# Finding the square that refutes an approximate density matrix: the π electrons of dinitrogen trioxide with its N3–O4 and N3–O5 bonds stretched to 1.40 Å

Dinitrogen trioxide (N₂O₃, SMILES O=N[N+](=O)[O-], with its heavy atoms numbered from the left), with its N3–O4 and N3–O5 bonds stretched from 1.18 to 1.40 Å. Bond lengths in Å: O1–N2 1.16. We keep 6 electrons in 5 localized RHF/6-31G orbitals, and freeze the other 32. Filled in the mean field: 1 = π(O1–N2), 2 = π(N3–O5), 3 = π(N3–O4). Empty: 4 = π*(O4–N3–O5), 5 = π*(O1–N2). Only the repulsion integrals that round to at least 20 millihartree in size are kept, and the mean field of the others is included in h.

H = Σ h_pq E_pq + ½ Σ (pq|rs) (E_pq E_rs − δ_qr E_ps), where E_pq = a†_p↑ a_q↑ + a†_p↓ a_q↓. It is defined by these rounded integrals, in units of 5 millihartree, with h_pq = h_qp and (pq|rs) = (qp|rs) = (rs|pq). Any others are zero.
h11 = −424, h22 = −425, h33 = −415, h44 = −393, h55 = −356, h12 = −5, h13 = −4, h14 = −4, h15 = 2, h23 = −18, h24 = 4, h34 = 18, h35 = 4, h45 = −9
(11|11) = 115, (11|22) = 43, (11|33) = 38, (11|44) = 45, (11|55) = 116, (22|22) = 119, (22|33) = 57, (22|44) = 89, (22|55) = 43, (33|33) = 117, (33|44) = 90, (33|55) = 40, (44|44) = 105, (44|55) = 47, (55|55) = 124
(15|15) = 40, (23|23) = 6, (24|24) = 28, (34|34) = 29
(11|14) = 4, (11|15) = 9, (11|34) = −6, (11|35) = −4, (22|24) = 23, (22|34) = −18, (33|15) = −6, (33|24) = −18, (33|34) = 22, (33|35) = 5, (44|14) = −4, (44|15) = −5, (44|23) = 6, (44|24) = −10, (44|34) = −10, (55|14) = 5, (55|23) = 4, (55|24) = −4, (55|34) = −6, (55|35) = −4
(23|24) = −8, (23|34) = −9

Proved bounds are rounded outwards. Means, estimates and other approximate numbers below are rounded one at a time, so a list of them can miss its exact total in the last digit, and one that shows as zero may just be small.

Several common approximations to the lowest energy E of 6 electrons aren't the energy of any state, so they can fall below E. When one does, its one- and two-electron density matrices must give a negative mean to some operator that is really nonnegative. The aim is to find a simple one, a square |A|² = A†A, since the same squares are what a rigorous lower bound would need.

## A trial state

H is small enough to diagonalize numerically, so we use the ground state and its energy to choose a short trial state, allowing up to six configurations and 20 determinants in all. For an upper bound, mix these configurations, where |22↑↓0⟩ means a†_1↑ a†_1↓ a†_2↑ a†_2↓ a†_3↑ a†_4↓ acting on the vacuum, and so on:
φ1 = |22200⟩
φ2 = |02202⟩
φ3 = |22020⟩
φ4 = |20220⟩
φ5 = |22↑↓0⟩ − |22↓↑0⟩
φ6 = |2↑2↓0⟩ − |2↓2↑0⟩
The determinant |22200⟩ has the energy −2·424 − 2·425 − 2·415 + 115 + 119 + 117 + 4·43 + 4·38 + 4·57 − 2·6 = −1637. By the Slater–Condon rules, the lower triangle of ⟨φi|H + 1637|φj⟩ is
φ1: 0
φ2: 40, 153
φ3: 29, 0, 144
φ4: 28, 0, 6, 144
φ5: 0, 0, −64, 16, 160
φ6: 0, 0, 18, −66, 24, 154
Take ψ = 50 φ1 − 12 φ2 − 9 φ3 − 9 φ4 − 2 φ5 − 2 φ6. Then ⟨ψ|H + 1637|ψ⟩ = −54976 and ⟨ψ|ψ⟩ = 2822, so E ≤ −1637 − 54976/2822 ≤ −1656.48.

## Three approximations

For each excited configuration φk, let v be its matrix element with φ1, d its diagonal element in the matrix above, and s = ⟨φk|φk⟩. Second-order (Epstein–Nesbet) perturbation theory gives it the amplitude −v/d and lowers the energy by v²/d. Treating the excitations as independent solves each 2 × 2 problem with φ1 exactly, which lowers the energy by √((d/2s)² + v²/s) − d/2s. The coupled electron pair approximation CEPA(0) keeps the couplings between the excitations, and solves Σ_l K_kl t_l = −v_k, with K the excited configurations' block of the matrix above. Each excitation then lowers the energy by −v t. We confine all three methods to these configurations, which we picked from the single and double excitations of φ1 in the ground state.

| configuration | v | d | s | second order | independent | CEPA(0) t | −v t |
| --- | --- | --- | --- | --- | --- | --- | --- |
| φ2 | 40 | 153 | 1 | 10.4575 | 9.8264 | −0.261438 | 10.4575 |
| φ3 | 29 | 144 | 1 | 5.8403 | 5.6209 | −0.210898 | 6.1160 |
| φ4 | 28 | 144 | 1 | 5.4444 | 5.2528 | −0.204305 | 5.7205 |
| φ5 | 0 | 160 | 2 | 0.0000 | 0.0000 | −0.056 | 0.0000 |
| φ6 | 0 | 154 | 2 | 0.0000 | 0.0000 | −0.054 | 0.0000 |

The energies are about −1658.74 from second-order perturbation theory, −1657.70 from independent excitations and −1659.29 from CEPA(0). Diagonalizing gives E ≈ −1658.17 (computed, not proved), so two of them are too low. Consider CEPA(0).

## Its density matrices

The linear equations make ⟨u|H − E₁|u⟩ stationary, for u = φ1 + Σ t φ and E₁ the energy of φ1, and its value is then Σ v t. So the method's energy is Σ w ⟨u|H|u⟩ for these unnormalized vectors u and weights w, with the amplitudes rounded:
u1 = φ1 − 0.261 φ2 − 0.211 φ3 − 0.204 φ4 − 0.056 φ5 − 0.054 φ6, with w = 1
u2 = φ1, with w = −0.166362
The last weight makes Σ w ⟨u|u⟩ = 1. With these rounded amplitudes, taking the means of all one- and two-electron operators by the same rule gives the energy −1659.29 and the occupations (1.864, 1.911, 1.905, 0.184, 0.136), after rounding. Only φ1 has a negative weight. So a square can be negative only if it is smaller on u1 than on φ1, for their lengths.

## The search

Let P_pp = a_p↓ a_p↑ and P_pq = a_q↓ a_p↑ + a_p↓ a_q↑ remove singlet pairs, let R_pq = (√2 a_q↑ a_p↑, a_q↓ a_p↑ + a_q↑ a_p↓, √2 a_q↓ a_p↓) remove a triplet pair, and let S_pq = ½ a_p† σ a_q, with σ the Pauli matrices. Write P12 for P_pq with p = 1 and q = 2, and so on, and sum a vector's square over its components. Squares of the P and R make up the D condition, those of their adjoints the Q condition, and those of the E and S the G condition. In each of the six types P, R, P†, R†, E and S, start from an operator A that annihilates φ1, and an operator B that takes φ1, or another configuration, to the same place as A takes an excited configuration. The mean of |A + cB|² is least at c = −⟨A†B⟩/⟨B†B⟩, where it is ⟨A†A⟩ − ⟨A†B⟩²/⟨B†B⟩. To find such pairs, compute these means for every A that annihilates φ1 and every B of its type that doesn't, apart from the E_pp and S_pp.

Of the 44 pairs with |⟨A†B⟩| > 0.02 and ⟨B†B⟩ > 0.1, the table has the eight with the largest ⟨A†B⟩²/⟨B†B⟩, taking at most two of each type.

| A | B | ⟨A†A⟩ | ⟨A†B⟩ | ⟨B†B⟩ | least mean |
| --- | --- | --- | --- | --- | --- |
| P44 | P33 | 0.0861 | −0.2110 | 0.9492 | 0.0392 |
| P55 | P11 | 0.0681 | −0.2610 | 0.9319 | −0.0050 |
| P11† | P55† | 0.0681 | −0.2610 | 0.9319 | −0.0050 |
| P33† | P44† | 0.0445 | −0.2110 | 0.9018 | −0.0049 |
| E15 | E51 | 0.1362 | −0.5220 | 1.8638 | −0.0100 |
| E34 | E43 | 0.10159 | −0.42200 | 1.82189 | 0.0038 |
| S15 | S51 | 0.1022 | 0.3915 | 1.3978 | −0.0075 |
| S34 | S43 | 0.0668 | 0.3165 | 1.3570 | −0.0070 |

An operator can take part in several excitations, and then it needs a partner for each. So in each type, take up to ten operators from the leading pairs, and try every set of two to four of them that has an A and a B and is connected by means above 0.02 in size. The best set is the one whose matrix of means ⟨X†Y⟩ has the lowest eigenvalue, after a penalty for each extra operator. Of the 77 sets tried, here is the best in each type, unless it has only two operators, with the lower triangle of its matrix of means.

For adding a singlet pair:
P22†: 0.0416
P33†: 0.0430, 0.0445
P44†: −0.2040, −0.2110, 0.9018
Before rounding, its lowest eigenvalue is about −0.0085.

## A negative square

Among the best sets of each type, the most negative eigenvalue is about −0.0092, and comes from moving an electron. Rounding its eigenvector gives the square
|E15 + 0.28 E51|²
Its matrix elements ⟨u|·|u⟩ in u1 and u2 are about 0.01613 and 0.15680. With their weights these add up to about −0.00996, and exact arithmetic confirms that the sum is negative. In ψ, which is a real state, the same square has the mean 0.01273.

## Result

So it is proved that no state, pure or mixed, has these density matrices: they break the G condition. The lowest eigenvalues of the whole D, Q and G matrices, in these operators, are about −0.0046, −0.0106 and −0.0134. Imposing all three conditions and minimizing gives a lower bound of about −1659.04 (computed, not proved), which rules out the approximate energy too, by 0.25.

# The same method for the π electrons of dinitrogen trioxide with its N3–O4 and N3–O5 bonds stretched to 1.65 Å

Dinitrogen trioxide (N₂O₃, SMILES O=N[N+](=O)[O-], with its heavy atoms numbered from the left), with its N3–O4 and N3–O5 bonds stretched from 1.18 to 1.65 Å. Bond lengths in Å: O1–N2 1.16. We keep 6 electrons in 5 localized RHF/6-31G orbitals, and freeze the other 32. Filled in the mean field: 1 = π(O1–N2), 2 = p(O5), 3 = p(O4). Empty: 4 = π*(N3–O4), 5 = π*(O1–N2). Only the repulsion integrals that round to at least 20 millihartree in size are kept, and the mean field of the others is included in h.

H = Σ h_pq E_pq + ½ Σ (pq|rs) (E_pq E_rs − δ_qr E_ps), where E_pq = a†_p↑ a_q↑ + a†_p↓ a_q↓. It is defined by these rounded integrals, in units of 5 millihartree, with h_pq = h_qp and (pq|rs) = (qp|rs) = (rs|pq). Any others are zero.
h11 = −410, h22 = −400, h33 = −388, h44 = −368, h55 = −341, h12 = −3, h13 = −3, h14 = 6, h15 = 2, h23 = −7, h25 = −4, h34 = −4, h35 = 3, h45 = 11
(11|11) = 114, (11|22) = 40, (11|33) = 34, (11|44) = 48, (11|55) = 116, (22|22) = 132, (22|33) = 41, (22|44) = 75, (22|55) = 40, (33|33) = 132, (33|44) = 75, (33|55) = 36, (44|44) = 117, (44|55) = 49, (55|55) = 123
(15|15) = 40, (24|24) = 19, (34|34) = 19
(11|14) = −6, (11|15) = 8, (11|24) = 4, (11|34) = 6, (11|35) = −4, (22|24) = −26, (22|25) = 4, (22|34) = 11, (33|15) = −5, (33|24) = 11, (33|34) = −26, (33|35) = 6, (44|14) = 6, (44|15) = −6, (44|23) = 6, (44|24) = 16, (44|34) = 16, (55|14) = −6, (55|24) = 4, (55|34) = 6, (55|35) = −4
(15|45) = −4, (23|24) = 4, (23|34) = 4

Several common approximations to the lowest energy E of 6 electrons aren't the energy of any state, so they can fall below E.

## A trial state

H is small enough to diagonalize numerically, so we use the ground state and its energy to choose a short trial state, allowing up to six configurations and 20 determinants in all. For an upper bound, mix these configurations, where |22↑↓0⟩ means a†_1↑ a†_1↓ a†_2↑ a†_2↓ a†_3↑ a†_4↓ acting on the vacuum, and so on:
φ1 = |22200⟩
φ2 = |02202⟩
φ3 = |22020⟩
φ4 = |20220⟩
φ5 = |22↑↓0⟩ − |22↓↑0⟩
φ6 = |2↑2↓0⟩ − |2↓2↑0⟩
The determinant |22200⟩ has the energy −2·410 − 2·400 − 2·388 + 114 + 132 + 132 + 4·40 + 4·34 + 4·41 = −1558. By the Slater–Condon rules, the lower triangle of ⟨φi|H + 1558|φj⟩ is
φ1: 0
φ2: 40, 155
φ3: 19, 0, 179
φ4: 19, 0, 0, 179
φ5: 0, 0, 84, −8, 118
φ6: 0, 0, −8, 84, 2, 118
Take ψ = 50 φ1 − 12 φ2 − 6 φ3 − 6 φ4 + 3 φ5 + 3 φ6. Then ⟨ψ|H + 1558|ψ⟩ = −38904 and ⟨ψ|ψ⟩ = 2752, so E ≤ −1558 − 38904/2752 ≤ −1572.13.

## Three approximations

| configuration | v | d | s | second order | independent | CEPA(0) t | −v t |
| --- | --- | --- | --- | --- | --- | --- | --- |
| φ2 | 40 | 155 | 1 | 10.323 | 9.714 | −0.258065 | 10.323 |
| φ3 | 19 | 179 | 1 | 2.017 | 1.995 | −0.1452 | 2.759 |
| φ4 | 19 | 179 | 1 | 2.017 | 1.995 | −0.1452 | 2.759 |
| φ5 | 0 | 118 | 2 | 0.000 | 0.000 | 0.092 | 0.000 |
| φ6 | 0 | 118 | 2 | 0.000 | 0.000 | 0.092 | 0.000 |

The energies are about −1572.36 from second-order perturbation theory, −1571.70 from independent excitations and −1573.84 from CEPA(0). Diagonalizing gives E ≈ −1573.30 (computed, not proved), so one of them is too low. Consider CEPA(0).

## Its density matrices

The linear equations make ⟨u|H − E₁|u⟩ stationary, for u = φ1 + Σ t φ and E₁ the energy of φ1, and its value is then Σ v t. So the method's energy is Σ w ⟨u|H|u⟩ for these unnormalized vectors u and weights w, with the amplitudes rounded:
u1 = φ1 − 0.258 φ2 − 0.145 φ3 − 0.145 φ4 + 0.092 φ5 + 0.092 φ6, with w = 1
u2 = φ1, with w = −0.14247
With these rounded amplitudes, taking the means of all one- and two-electron operators by the same rule gives the energy −1573.84 and the occupations (1.867, 1.941, 1.941, 0.118, 0.133), after rounding. Only φ1 has a negative weight. So a square can be negative only if it is smaller on u1 than on φ1, for their lengths.

## The search

Of the 46 pairs with |⟨A†B⟩| > 0.02 and ⟨B†B⟩ > 0.1, the table has the eight with the largest ⟨A†B⟩²/⟨B†B⟩, taking at most two of each type.

| A | B | ⟨A†A⟩ | ⟨A†B⟩ | ⟨B†B⟩ | least mean |
| --- | --- | --- | --- | --- | --- |
| P55 | P11 | 0.0666 | −0.2580 | 0.9334 | −0.0047 |
| R14 | R12 | 0.3539 | 0.4720 | 5.4237 | 0.3128 |
| P11† | P55† | 0.0666 | −0.2580 | 0.9334 | −0.0047 |
| R25† | R45† | 0.17693 | −0.47196 | 5.24675 | 0.1345 |
| R35† | R45† | 0.17693 | −0.47196 | 5.24675 | 0.1345 |
| E15 | E51 | 0.1331 | −0.5160 | 1.8669 | −0.0095 |
| E24 | E42 | 0.0759 | −0.2900 | 1.8990 | 0.0316 |
| S15 | S51 | 0.09985 | 0.38700 | 1.40015 | −0.0071 |

Of the 66 sets tried, the best in each type has only two operators.

## A negative square

Among the best sets of each type, the most negative eigenvalue is about −0.0088, and comes from moving an electron. Rounding its eigenvector gives the square
|E15 + 0.28 E51|²
Its matrix elements ⟨u|·|u⟩ in u1 and u2 are about 0.01287 and 0.15680. With their weights these add up to about −0.00947, and exact arithmetic confirms that the sum is negative. In ψ, which is a real state, the same square has the mean 0.00906.

## Result

So it is proved that no state, pure or mixed, has these density matrices: they break the G condition. The lowest eigenvalues of the whole D, Q and G matrices, in these operators, are about −0.0044, −0.0080 and −0.0139. Imposing all three conditions and minimizing gives a lower bound of about −1573.67 (computed, not proved), which rules out the approximate energy too, by 0.17.

# The same method for the π electrons of dinitrogen trioxide with its N3–O4 and N3–O5 bonds stretched to 2.90 Å

Dinitrogen trioxide (N₂O₃, SMILES O=N[N+](=O)[O-], with its heavy atoms numbered from the left), with its N3–O4 and N3–O5 bonds stretched from 1.18 to 2.90 Å. Bond lengths in Å: O1–N2 1.16. We keep 6 electrons in 5 localized RHF/6-31G orbitals, and freeze the other 32. Filled in the mean field: 1 = π(O1–N2), 2 = p(O5), 3 = p(O4). Empty: 4 = p(N3), 5 = π*(O1–N2).

H = Σ h_pq E_pq + ½ Σ (pq|rs) (E_pq E_rs − δ_qr E_ps), where E_pq = a†_p↑ a_q↑ + a†_p↓ a_q↓. It is defined by these rounded integrals, in units of 5 millihartree, with h_pq = h_qp and (pq|rs) = (qp|rs) = (rs|pq). Any others are zero.
h11 = −354, h22 = −370, h33 = −360, h44 = −236, h55 = −283, h14 = 3, h15 = −5, h24 = 1, h34 = 1, h45 = 11
(11|11) = 113, (11|22) = 29, (11|33) = 24, (11|44) = 52, (11|55) = 116, (22|22) = 160, (22|33) = 20, (22|44) = 36, (22|55) = 28, (33|33) = 160, (33|44) = 35, (33|55) = 25, (44|44) = 145, (44|55) = 53, (55|55) = 124
(14|14) = 2, (15|15) = 39, (45|45) = 1
(11|14) = −7, (11|15) = 8, (11|45) = −1, (22|14) = 1, (22|15) = 1, (22|24) = −2, (33|14) = 1, (33|15) = −3, (33|34) = −2, (44|14) = 9, (44|15) = −7, (44|24) = 1, (44|34) = 1, (44|45) = 2, (55|14) = −7, (55|15) = −1, (55|45) = 1
(14|15) = −2, (15|45) = −5

Several common approximations to the lowest energy E of 6 electrons aren't the energy of any state, so they can fall below E.

## A trial state

H is small enough to diagonalize numerically, so we use the ground state and its energy to choose a short trial state, allowing up to six configurations and 20 determinants in all. For an upper bound, mix these configurations, where |022↑↓⟩ means a†_2↑ a†_2↓ a†_3↑ a†_3↓ a†_4↑ a†_5↓ acting on the vacuum, and so on:
φ1 = |22200⟩
φ2 = |02202⟩
φ3 = |022↑↓⟩ − |022↓↑⟩
The determinant |22200⟩ has the energy −2·354 − 2·370 − 2·360 + 113 + 160 + 160 + 4·29 + 4·24 + 4·20 = −1443. By the Slater–Condon rules, the lower triangle of ⟨φi|H + 1443|φj⟩ is
φ1: 0
φ2: 39, 153
φ3: −4, 24, 332
Take ψ = 50 φ1 − 12 φ2 + φ3. Then ⟨ψ|H + 1443|ψ⟩ = −25412 and ⟨ψ|ψ⟩ = 2646, so E ≤ −1443 − 25412/2646 ≤ −1452.60.

## Three approximations

| configuration | v | d | s | second order | independent | CEPA(0) t | −v t |
| --- | --- | --- | --- | --- | --- | --- | --- |
| φ2 | 39 | 153 | 1 | 9.94 | 9.37 | −0.2597 | 10.13 |
| φ3 | −4 | 332 | 2 | 0.05 | 0.05 | 0.031 | 0.12 |

The energies are about −1452.99 from second-order perturbation theory, −1452.42 from independent excitations and −1453.25 from CEPA(0). Diagonalizing gives E ≈ −1452.72 (computed, not proved), so two of them are too low. Consider CEPA(0).

## Its density matrices

The linear equations make ⟨u|H − E₁|u⟩ stationary, for u = φ1 + Σ t φ and E₁ the energy of φ1, and its value is then Σ v t. So the method's energy is Σ w ⟨u|H|u⟩ for these unnormalized vectors u and weights w, with the amplitudes rounded:
u1 = φ1 − 0.26 φ2 + 0.031 φ3, with w = 1
u2 = φ1, with w = −0.069522
With these rounded amplitudes, taking the means of all one- and two-electron operators by the same rule gives the energy −1453.25 and the occupations (1.861, 2.000, 2.000, 0.002, 0.137), after rounding. Only φ1 has a negative weight. So a square can be negative only if it is smaller on u1 than on φ1, for their lengths.

## The search

Of the ten pairs with |⟨A†B⟩| > 0.02 and ⟨B†B⟩ > 0.1, the table has the eight with the largest ⟨A†B⟩²/⟨B†B⟩, taking at most two of each type.

| A | B | ⟨A†A⟩ | ⟨A†B⟩ | ⟨B†B⟩ | least mean |
| --- | --- | --- | --- | --- | --- |
| P45 | P11 | 0.0038 | 0.0620 | 0.9305 | −0.0003 |
| P55 | P11 | 0.06760 | −0.26000 | 0.93048 | −0.0051 |
| P11† | P45† | 0.06952 | 0.06200 | 1.86480 | 0.0675 |
| P11† | P55† | 0.0695 | −0.2600 | 0.9305 | −0.0031 |
| E14 | E51 | 0.00192 | 0.06200 | 1.86096 | −0.0001 |
| E15 | E51 | 0.1371 | −0.5200 | 1.8610 | −0.0082 |
| S14 | S51 | 0.0014 | −0.0465 | 1.3957 | −0.0001 |
| S15 | S51 | 0.10284 | 0.39000 | 1.39572 | −0.0061 |

Of the 18 sets tried, here is the best in each type, unless it has only two operators, with the lower triangle of its matrix of means.

For adding a singlet pair:
P11†: 0.0695
P55†: −0.2600, 0.9305
P45†: 0.0620, 0.0000, 1.8648
Before rounding, its lowest eigenvalue is about −0.0048.

## A negative square

Among the best sets of each type, the most negative eigenvalue is about −0.0076, and comes from moving an electron. Rounding its eigenvector gives the square
|E15 + 0.28 E51|²
Its matrix elements ⟨u|·|u⟩ in u1 and u2 are about 0.00272 and 0.15680. With their weights these add up to about −0.00818, and exact arithmetic confirms that the sum is negative. In ψ, which is a real state, the same square has the mean 0.00378.

## Result

So it is proved that no state, pure or mixed, has these density matrices: they break the G condition. The lowest eigenvalues of the whole D, Q and G matrices, in these operators, are about −0.0049, −0.0048 and −0.0096. Imposing all three conditions and minimizing gives a lower bound of about −1452.72 (computed, not proved), which rules out the approximate energy too, by 0.53.

# The same method for one C=C bond and one lone pair of acrylamide with its H6–C1–C2–C3 dihedral at 50°

Acrylamide (C₃H₅NO, SMILES C=CC(N)=O, with its heavy atoms numbered from the left), turned about its C1–C2 bond so that the dihedral H6–C1–C2–C3 is 50° (from 0°). Bond lengths in Å: C1–C2 1.32. We keep 6 electrons in 5 localized RHF/6-31G orbitals, and freeze the other 32. Filled in the mean field: 1 = σ(C1–C2), 2 = p(N), 3 = π(C1–C2). Empty: 4 = π*(C1–C2), 5 = σ*(C1–C2).

H = Σ h_pq E_pq + ½ Σ (pq|rs) (E_pq E_rs − δ_qr E_ps), where E_pq = a†_p↑ a_q↑ + a†_p↓ a_q↓. It is defined by these rounded integrals, in units of 10 millihartree, with h_pq = h_qp and (pq|rs) = (qp|rs) = (rs|pq). Any others are zero.
h11 = −298, h22 = −181, h33 = −217, h44 = −194, h55 = −166, h13 = −1, h15 = 7, h23 = −1, h24 = 1, h34 = 9, h45 = −1
(11|11) = 76, (11|22) = 18, (11|33) = 50, (11|44) = 52, (11|55) = 68, (22|22) = 60, (22|33) = 19, (22|44) = 18, (22|55) = 19, (33|33) = 44, (33|44) = 45, (33|55) = 49, (44|44) = 50, (44|55) = 53, (55|55) = 67
(13|13) = 6, (14|14) = 3, (15|15) = 15, (34|34) = 13, (35|35) = 3, (45|45) = 4
(11|23) = −2, (11|24) = −1, (22|15) = −2, (22|23) = 1, (22|24) = 3, (22|34) = −3, (33|15) = −2, (33|23) = −1, (33|24) = −1, (33|34) = −2, (44|15) = 1, (44|23) = −1, (44|24) = −1, (44|34) = 1, (55|15) = −1, (55|23) = −1, (55|24) = −1
(13|45) = 4, (14|35) = 3, (15|23) = −1, (15|24) = −1, (15|34) = 11, (23|34) = −1, (24|34) = −1

Several common approximations to the lowest energy E of 6 electrons aren't the energy of any state, so they can fall below E.

## A trial state

H is small enough to diagonalize numerically, so we use the ground state and its energy to choose a short trial state, allowing up to six configurations and 20 determinants in all. For an upper bound, mix these configurations, where |2↑↓20⟩ means a†_1↑ a†_1↓ a†_2↑ a†_3↓ a†_4↑ a†_4↓ acting on the vacuum, and so on:
φ1 = |22200⟩
φ2 = |22020⟩
φ3 = |↑2↑↓↓⟩ − 2|↑2↓↑↓⟩ + |↑2↓↓↑⟩ + |↓2↑↑↓⟩ − 2|↓2↑↓↑⟩ + |↓2↓↑↑⟩
φ4 = |02202⟩
φ5 = |2↑↓20⟩ − |2↓↑20⟩
φ6 = |22002⟩
The determinant |22200⟩ has the energy −2·298 − 2·181 − 2·217 + 76 + 60 + 44 + 4·18 + 4·50 + 4·19 − 2·6 = −876. By the Slater–Condon rules, the lower triangle of ⟨φi|H + 876|φj⟩ is
φ1: 0
φ2: 13, 62
φ3: 66, 42, 2124
φ4: 15, 0, 42, 261
φ5: 2, −10, 6, 0, 168
φ6: 3, 4, −24, 6, 0, 179
Take ψ = 200 φ1 − 36 φ2 − 5 φ3 − 10 φ4 − 4 φ5 − 3 φ6. Then ⟨ψ|H + 876|ψ⟩ = −204965 and ⟨ψ|ψ⟩ = 41737, so E ≤ −876 − 204965/41737 ≤ −880.91.

## Three approximations

| configuration | v | d | s | second order | independent | CEPA(0) t | −v t |
| --- | --- | --- | --- | --- | --- | --- | --- |
| φ2 | 13 | 62 | 1 | 2.726 | 2.615 | −0.1946 | 2.530 |
| φ3 | 66 | 2124 | 12 | 2.051 | 2.028 | −0.02628 | 1.734 |
| φ4 | 15 | 261 | 1 | 0.862 | 0.859 | −0.0529 | 0.794 |
| φ5 | 2 | 168 | 2 | 0.024 | 0.024 | −0.0225 | 0.045 |
| φ6 | 3 | 179 | 1 | 0.050 | 0.050 | −0.014 | 0.042 |

The energies are about −881.71 from second-order perturbation theory, −881.58 from independent excitations and −881.15 from CEPA(0). Diagonalizing gives E ≈ −881.10 (computed, not proved), so all three are too low. Consider second-order perturbation theory.

## Its density matrices

For u = φ1 + t φk, and E₁ the energy of φ1, ⟨u|H − E₁|u⟩ is 2tv + t²d, which is −v²/d at t = −v/d. So the method's energy is Σ w ⟨u|H|u⟩ for these unnormalized vectors u and weights w, with the amplitudes rounded:
u1 = φ1 − 0.21 φ2, with w = 1
u2 = φ1 − 0.031 φ3, with w = 1
u3 = φ1 − 0.057 φ4, with w = 1
u4 = φ1 − 0.012 φ5, with w = 1
u5 = φ1 − 0.017 φ6, with w = 1
u6 = φ1, with w = −4.059458
With these rounded amplitudes, taking the means of all one- and two-electron operators by the same rule gives the energy −881.71 and the occupations (1.982, 2.000, 1.899, 0.100, 0.019), after rounding. Only φ1 has a negative weight. So a square can be negative only if it is smaller on the other vectors, taken together, than on φ1, for their lengths.

## The search

Of the 24 pairs with |⟨A†B⟩| > 0.02 and ⟨B†B⟩ > 0.1, the table has the eight with the largest ⟨A†B⟩²/⟨B†B⟩, taking at most two of each type.

| A | B | ⟨A†A⟩ | ⟨A†B⟩ | ⟨B†B⟩ | least mean |
| --- | --- | --- | --- | --- | --- |
| P44 | P33 | 0.0444 | −0.2100 | 0.9438 | −0.0023 |
| P45 | P13 | 0.0173 | −0.1860 | 1.8987 | −0.0009 |
| P13† | P45† | 0.0173 | −0.1860 | 1.8984 | −0.0009 |
| P33† | P44† | 0.0444 | −0.2100 | 0.9441 | −0.0023 |
| R13† | R45† | 0.00577 | 0.18600 | 5.64902 | −0.0004 |
| E15 | E43 | 0.0238 | −0.1860 | 1.9049 | 0.0056 |
| E34 | E43 | 0.1058 | −0.4200 | 1.9049 | 0.0132 |
| S34 | S43 | 0.0678 | 0.3150 | 1.4171 | −0.0022 |

Of the 50 sets tried, here is the best in each type, unless it has only two operators, with the lower triangle of its matrix of means.

For adding a singlet pair:
P33†: 0.0444
P23†: 0.0000, 0.0006
P44†: −0.2100, 0.0240, 0.9441
Before rounding, its lowest eigenvalue is about −0.0064.

For moving an electron:
E15: 0.0238
E34: 0.0000, 0.1058
E43: −0.1860, −0.4200, 1.9049
E51: −0.1140, −0.1860, 0.0000, 1.9872
Before rounding, its lowest eigenvalue is about −0.0512.

For moving an electron with a spin matrix:
S15: 0.0063
S34: 0.0000, 0.0678
S43: 0.0465, 0.3150, 1.4171
S51: 0.0855, 0.0465, 0.0000, 1.4788
Before rounding, its lowest eigenvalue is about −0.0145.

## A negative square

Among the best sets of each type, the most negative eigenvalue is about −0.0512, and comes from moving an electron. Rounding its eigenvector gives the square
|0.99 E15 + E34 + 0.31 E43 + 0.15 E51|²
Its matrix elements ⟨u|·|u⟩ in u1, u2, u3, u4, u5 and u6 are about 0.066985, 0.103537, 0.210335, 0.237501, 0.237200 and 0.237200. With their weights these add up to about −0.10735, and exact arithmetic confirms that the sum is negative. In ψ, which is a real state, the same square has the mean 0.01422.

## Result

So it is proved that no state, pure or mixed, has these density matrices: they break the G condition. The lowest eigenvalues of the whole D, Q and G matrices, in these operators, are about −0.0052, −0.0067 and −0.0518. Imposing all three conditions and minimizing gives a lower bound of about −881.27 (computed, not proved), which rules out the approximate energy too, by 0.44.

# The same method for 4 electrons in 5 orbitals of the singlet N#C[C]C#N with its C3–C4 bond stretched to 2.35 Å

The singlet C₃N₂ (SMILES N#C[C]C#N, with its heavy atoms numbered from the left), with its C3–C4 bond stretched from 1.31 to 2.35 Å. Bond lengths in Å: C4–N5 1.17. We keep 4 electrons in 5 localized RHF/6-31G orbitals, and freeze the other 28. Filled in the mean field: 1 = σ(C3–C4), 2 = π(C4–N5). Empty: 3 = p(C3), 4 = π*(C4–N5), 5 = σ*(C3–C4).

H = Σ h_pq E_pq + ½ Σ (pq|rs) (E_pq E_rs − δ_qr E_ps), where E_pq = a†_p↑ a_q↑ + a†_p↓ a_q↓. It is defined by these rounded integrals, in millihartree, with h_pq = h_qp and (pq|rs) = (qp|rs) = (rs|pq). Any others are zero.
h11 = −1737, h22 = −1659, h33 = −969, h44 = −1329, h55 = −1510, h15 = 199, h23 = 14, h24 = −123, h34 = −14
(11|11) = 499, (11|22) = 309, (11|33) = 382, (11|44) = 337, (11|55) = 510, (22|22) = 519, (22|33) = 172, (22|44) = 526, (22|55) = 328, (33|33) = 571, (33|44) = 181, (33|55) = 413, (44|44) = 554, (44|55) = 358, (55|55) = 548
(12|12) = 16, (13|13) = 33, (14|14) = 26, (15|15) = 177, (23|23) = 1, (24|24) = 164, (25|25) = 14, (34|34) = 1, (35|35) = 33, (45|45) = 23
(11|15) = −6, (11|23) = 2, (11|24) = 88, (11|34) = −4, (22|15) = −103, (22|23) = −14, (22|24) = −35, (22|34) = −3, (33|15) = 142, (33|23) = 12, (33|24) = 33, (33|34) = −5, (44|15) = −118, (44|23) = −14, (44|24) = −26, (44|34) = −3, (55|15) = 1, (55|23) = 2, (55|24) = 89, (55|34) = −6
(12|13) = 4, (12|14) = 19, (12|25) = −14, (12|35) = 4, (12|45) = −18, (13|14) = 4, (13|25) = −1, (13|35) = 32, (13|45) = −2, (14|25) = −17, (14|35) = 4, (14|45) = −23, (15|23) = 9, (15|24) = −43, (15|34) = 1, (23|24) = 1, (24|34) = −6, (25|35) = −1, (25|45) = 16, (35|45) = −3

Several common approximations to the lowest energy E of 4 electrons aren't the energy of any state, so they can fall below E.

## A trial state

H is small enough to diagonalize numerically, so we use the ground state and its energy to choose a short trial state, allowing up to six configurations and 20 determinants in all. For an upper bound, mix these configurations, where |↑↓0↑↓⟩ means a†_1↑ a†_2↓ a†_4↑ a†_5↓ acting on the vacuum, and so on:
φ1 = |22000⟩
φ2 = |02002⟩
φ3 = |20020⟩
φ4 = |↑↓0↑↓⟩ − |↑↓0↓↑⟩ − |↓↑0↑↓⟩ + |↓↑0↓↑⟩
φ5 = |02200⟩
φ6 = |02020⟩
The determinant |22000⟩ has the energy −2·1737 − 2·1659 + 499 + 519 + 4·309 − 2·16 = −4570. By the Slater–Condon rules, the lower triangle of ⟨φi|H + 4570|φj⟩ is
φ1: 0
φ2: 177, 583
φ3: 164, 0, 787
φ4: 120, 14, 14, 2206
φ5: 33, 33, 0, 0, 1090
φ6: 26, 23, 16, −38, 1, 1443
Take ψ = 100 φ1 − 26 φ2 − 19 φ3 − 4 φ4 − 2 φ5 − φ6. Then ⟨ψ|H + 4570|ψ⟩ = −928710 and ⟨ψ|ψ⟩ = 11106, so E ≤ −4570 − 928710/11106 ≤ −4653.6.

## Three approximations

| configuration | v | d | s | second order | independent | CEPA(0) t | −v t |
| --- | --- | --- | --- | --- | --- | --- | --- |
| φ2 | 177 | 583 | 1 | 53.7 | 49.5 | −0.3007 | 53.2 |
| φ3 | 164 | 787 | 1 | 34.2 | 32.8 | −0.2072 | 34.0 |
| φ4 | 120 | 2206 | 4 | 6.5 | 6.5 | −0.0514 | 6.2 |
| φ5 | 33 | 1090 | 1 | 1.0 | 1.0 | −0.021 | 0.7 |
| φ6 | 26 | 1443 | 1 | 0.5 | 0.5 | −0.012 | 0.3 |

The energies are about −4665.9 from second-order perturbation theory, −4660.3 from independent excitations and −4664.4 from CEPA(0). Diagonalizing gives E ≈ −4658.7 (computed, not proved), so all three are too low. Consider second-order perturbation theory.

## Its density matrices

For u = φ1 + t φk, and E₁ the energy of φ1, ⟨u|H − E₁|u⟩ is 2tv + t²d, which is −v²/d at t = −v/d. So the method's energy is Σ w ⟨u|H|u⟩ for these unnormalized vectors u and weights w, with the amplitudes rounded:
u1 = φ1 − 0.304 φ2, with w = 1
u2 = φ1 − 0.208 φ3, with w = 1
u3 = φ1 − 0.054 φ4, with w = 1
u4 = φ1 − 0.03 φ5, with w = 1
u5 = φ1 − 0.018 φ6, with w = 1
u6 = φ1, with w = −4.148568
With these rounded amplitudes, taking the means of all one- and two-electron operators by the same rule gives the energy −4665.9 and the occupations (1.801, 1.902, 0.002, 0.099, 0.196), after rounding. Only φ1 has a negative weight. So a square can be negative only if it is smaller on the other vectors, taken together, than on φ1, for their lengths.

## The search

Of the 24 pairs with |⟨A†B⟩| > 0.02 and ⟨B†B⟩ > 0.1, the table has the eight with the largest ⟨A†B⟩²/⟨B†B⟩, taking at most two of each type.

| A | B | ⟨A†A⟩ | ⟨A†B⟩ | ⟨B†B⟩ | least mean |
| --- | --- | --- | --- | --- | --- |
| P44 | P22 | 0.0436 | −0.2080 | 0.9451 | −0.0022 |
| P55 | P11 | 0.0924 | −0.3040 | 0.8947 | −0.0109 |
| P11† | P55† | 0.09364 | −0.30400 | 0.89592 | −0.0095 |
| P22† | P44† | 0.0433 | −0.2080 | 0.9447 | −0.0025 |
| E15 | E51 | 0.19066 | −0.60800 | 1.79522 | −0.0153 |
| E24 | E42 | 0.0924 | −0.4160 | 1.8953 | 0.0011 |
| S15 | S51 | 0.1430 | 0.4560 | 1.3464 | −0.0114 |
| S24 | S42 | 0.0693 | 0.3120 | 1.4215 | 0.0008 |

Of the 42 sets tried, here is the best in each type, unless it has only two operators, with the lower triangle of its matrix of means.

For removing a singlet pair:
P33: 0.0009
P55: 0.0000, 0.0924
P11: −0.0300, −0.3040, 0.8947
Before rounding, its lowest eigenvalue is about −0.0156.

For moving an electron:
E15: 0.1907
E24: 0.0000, 0.0924
E42: 0.1080, −0.4160, 1.8953
E51: −0.6080, 0.1080, 0.0000, 1.7952
Before rounding, its lowest eigenvalue is about −0.0665.

For moving an electron with a spin matrix:
S15: 0.1430
S24: 0.0000, 0.0693
S42: −0.0810, 0.3120, 1.4215
S51: 0.4560, −0.0810, 0.0000, 1.3464
Before rounding, its lowest eigenvalue is about −0.0498.

## A negative square

Among the best sets of each type, the most negative eigenvalue is about −0.0665, and comes from moving an electron. Rounding its eigenvector gives the square
|E15 − 0.9 E24 − 0.25 E42 + 0.38 E51|²
Its matrix elements ⟨u|·|u⟩ in u1, u2, u3, u4, u5 and u6 are about 0.148104, 0.309182, 0.297691, 0.413913, 0.413800 and 0.413800. With their weights these add up to about −0.13399, and exact arithmetic confirms that the sum is negative. In ψ, which is a real state, the same square has the mean 0.03924.

## Result

So it is proved that no state, pure or mixed, has these density matrices: they break the G condition. The lowest eigenvalues of the whole D, Q and G matrices, in these operators, are about −0.0173, −0.0111 and −0.0665. Imposing all three conditions and minimizing gives a lower bound of about −4662.7 (computed, not proved), which rules out the approximate energy too, by 3.2.